Bottom of the lowest band, from local energies, in a base-centred orthorhombic lattice with space group Cmc2₁

A particle in the infinite continuum has H = −∇² + V, where

V = −1.5 C₁ + 2.5 C₂ + 1.5 C₃
C₁ = cos x cos y
C₂ = cos x sin y sin z
C₃ = sin 2y cos z

The coordinates are the phases bᵢ·r of the conventional cell's reciprocal basis, so ∇² = ∂x² + 1.5∂y² + 2∂z², with energies in units of ħ²b₁²/2m. Reciprocal vectors G = (h, j, l) have integer entries with h + j even, and |G|² = h² + 1.5j² + 2l². Bound the least energy E₀, which is measured from V's mean.

Bounds are rounded outwards (lower ones down, upper ones up). Percentages come from the printed numbers.

Term by term V ≥ −(1.5×1 + 2.5×1 + 1.5×1) = −5.5, and subdividing the cell proves V ≥ v = −3.39. To improve on E₀ ≥ −3.39, write H = (∇ + ∇S)†·(∇ + ∇S) + ε, with S real and periodic. Here ε = V + ∇²S − |∇S|² is the local energy of exp(−S). The first term is nonnegative and annihilates exp(−S), so min ε ≤ E₀ ≤ max ε (Barta).

Build S from C₁, C₂ and C₃. Each symmetrized wave C below has −∇²C = tC, so its coefficient in ∇Cᵢ·∇Cⱼ is that in CᵢCⱼ times (tᵢ + tⱼ − t)/2.

wave | t | size at most
C₁ | 2.5 | 1
C₂ | 4.5 | 1
C₃ | 8 | 1
C₄ = cos 2x | 4 | 1
C₅ = cos x sin y cos z | 4.5 | 1
C₆ = cos 2y | 6 | 1
C₇ = sin 2y sin z | 8 | 1
C₈ = cos 2z | 8 | 1
C₉ = cos 2x cos 2y | 10 | 1
C₁₀ = cos x cos y sin 2z | 10.5 | 1
C₁₁ = cos 2x sin 2y sin z | 12 | 1
C₁₂ = cos 2x cos 2z | 12 | 1
C₁₃ = cos 2y cos 2z | 14 | 1
C₁₄ = cos x sin 3y cos z | 16.5 | 1
C₁₅ = cos 2x cos 2y cos 2z | 18 | 1
C₁₆ = cos x cos 3y sin 2z | 22.5 | 1
C₁₇ = cos 4y | 24 | 1
C₁₈ = cos 4y cos 2z | 32 | 1

C₁² = 1/4 + (1/4) C₄ + (1/4) C₆ + (1/4) C₉, so |∇C₁|² = 5/8 + (1/8) C₄ − (1/8) C₆ − (5/8) C₉
C₁C₂ = (1/4) C₇ + (1/4) C₁₁, so ∇C₁·∇C₂ = −(1/8) C₇ − (5/8) C₁₁
C₁C₃ = (1/2) C₅ + (1/2) C₁₄, so ∇C₁·∇C₃ = (3/2) C₅ − (3/2) C₁₄
C₂² = 1/8 + (1/8) C₄ − (1/8) C₆ − (1/8) C₈ − (1/8) C₉ − (1/8) C₁₂ + (1/8) C₁₃ + (1/8) C₁₅, so |∇C₂|² = 9/16 + (5/16) C₄ − (3/16) C₆ − (1/16) C₈ + (1/16) C₉ + (3/16) C₁₂ − (5/16) C₁₃ − (9/16) C₁₅
C₂C₃ = (1/4) C₁₀ − (1/4) C₁₆, so ∇C₂·∇C₃ = (1/4) C₁₀ + (5/4) C₁₆
C₃² = 1/4 + (1/4) C₈ − (1/4) C₁₇ − (1/4) C₁₈, so |∇C₃|² = 2 + C₈ + C₁₇ + 2 C₁₈

For S = s₁C₁ + s₂C₂ + s₃C₃, ε has mean −0.625 s₁² − 0.5625 s₂² − 2 s₃², and its terms include C₁ times −1.5 − 2.5 s₁, C₂ times 2.5 − 4.5 s₂ and C₃ times 1.5 − 8 s₃.

The coefficients −0.6, 5/9 and 0.1875 would make ∇²S cancel V. Tuned for a term-by-term estimate, S = −0.19 C₁ + 0.55 C₂ + 0.18 C₃ gives
ε = −0.25751875 − 1.025 C₁ + 0.025 C₂ + 0.06 C₃ − 0.09904375 C₄ + 0.1026 C₅ + 0.06123125 C₆ − 0.026125 C₇ − 0.01349375 C₈ + 0.00365625 C₉ − 0.0495 C₁₀ − 0.130625 C₁₁ − 0.05671875 C₁₂ + 0.09453125 C₁₃ − 0.1026 C₁₄ + 0.17015625 C₁₅ − 0.2475 C₁₆ − 0.0324 C₁₇ − 0.0648 C₁₈.
The waves add up to at most 2.3650 in size, so E₀ ≥ −2.623.

Tuned for the true minimum, S = −0.31 C₁ + 0.41 C₂ + 0.16 C₃ gives
ε = −0.20581875 − 0.725 C₁ + 0.655 C₂ + 0.22 C₃ − 0.06454375 C₄ + 0.1488 C₅ + 0.04353125 C₆ − 0.031775 C₇ − 0.01509375 C₈ + 0.04955625 C₉ − 0.0328 C₁₀ − 0.158875 C₁₁ − 0.03151875 C₁₂ + 0.05253125 C₁₃ − 0.1488 C₁₄ + 0.09455625 C₁₅ − 0.164 C₁₆ − 0.0256 C₁₇ − 0.0512 C₁₈.
Subdivision proves −1.158 ≤ ε ≤ 1.03 everywhere.

Since min ε is concave in S, it can be maximized numerically, and then proved by subdivision. The listed waves join S in order of their terms' sizes in the last ε above. The shortfall is measured from the upper end of −0.4553 ≤ E₀ ≤ −0.4552, which Ritz's method and a Schur complement give in 499 fully symmetric functions (the ground state is positive, so it has that symmetry).

waves in S | rounded coefficients of C₁, C₂, C₃ | E₀ ≥ | relative shortfall | time
C₁, C₂ and C₃ | −0.31, 0.41, 0.16 | −1.158 | 154% | 79 ms
+ C₁₁, C₁₆ | −0.27, 0.43, 0.18 | −1.138 | 150% | 0.2 s
+ C₅, C₁₄, C₁₅ | −0.44, 0.49, 0.17 | −0.815 | 79% | 0.2 s
+ C₄, C₆, C₉, C₁₃, C₁₈ | −0.51, 0.50, 0.17 | −0.626 | 38% | 3.1 s
+ C₇, C₈, C₁₀, C₁₂, C₁₇ | −0.52, 0.52, 0.17 | −0.572 | 26% | 0.6 s
+ 18 more from the previous row's ε | −0.54, 0.52, 0.18 | −0.516 | 13% | 1.0 s

Second-order perturbation theory gives −1.5²×(1/4)/2.5 − 2.5²×(1/8)/4.5 − 1.5²×(1/4)/8 ≈ −0.4689, which is provably too low, by about 3.0% of |E₀|.

Scale V by λ, and compare the first row's bound and relative shortfall with those of the Schur complement on the 10 functions of least t, which lowers λV among the rest to a floor proved afresh for each λ. Barta's bounds use the unrounded coefficients.

λ | E₀ at most | floor of λV | rounded coefficients in S | Barta | Schur
0.25 | −0.0292540 | −0.847 | −0.12, 0.13, 0.048 | −0.1113 (280%) | −0.0292566 (0.0089%)
1 | −0.4552 | −3.39 | −0.31, 0.41, 0.16 | −1.158 (154%) | −0.4579 (0.59%)
4 | −5.38 | −13.6 | −0.63, 0.99, 0.46 | −7.93 (47%) | −6.76 (26%)
16 | −36.2 | −54.2 | −1.3, 2.1, 1.1 | −41.6 (15%) | −52.8 (46%)

Barta's bound is the higher only at λ = 16.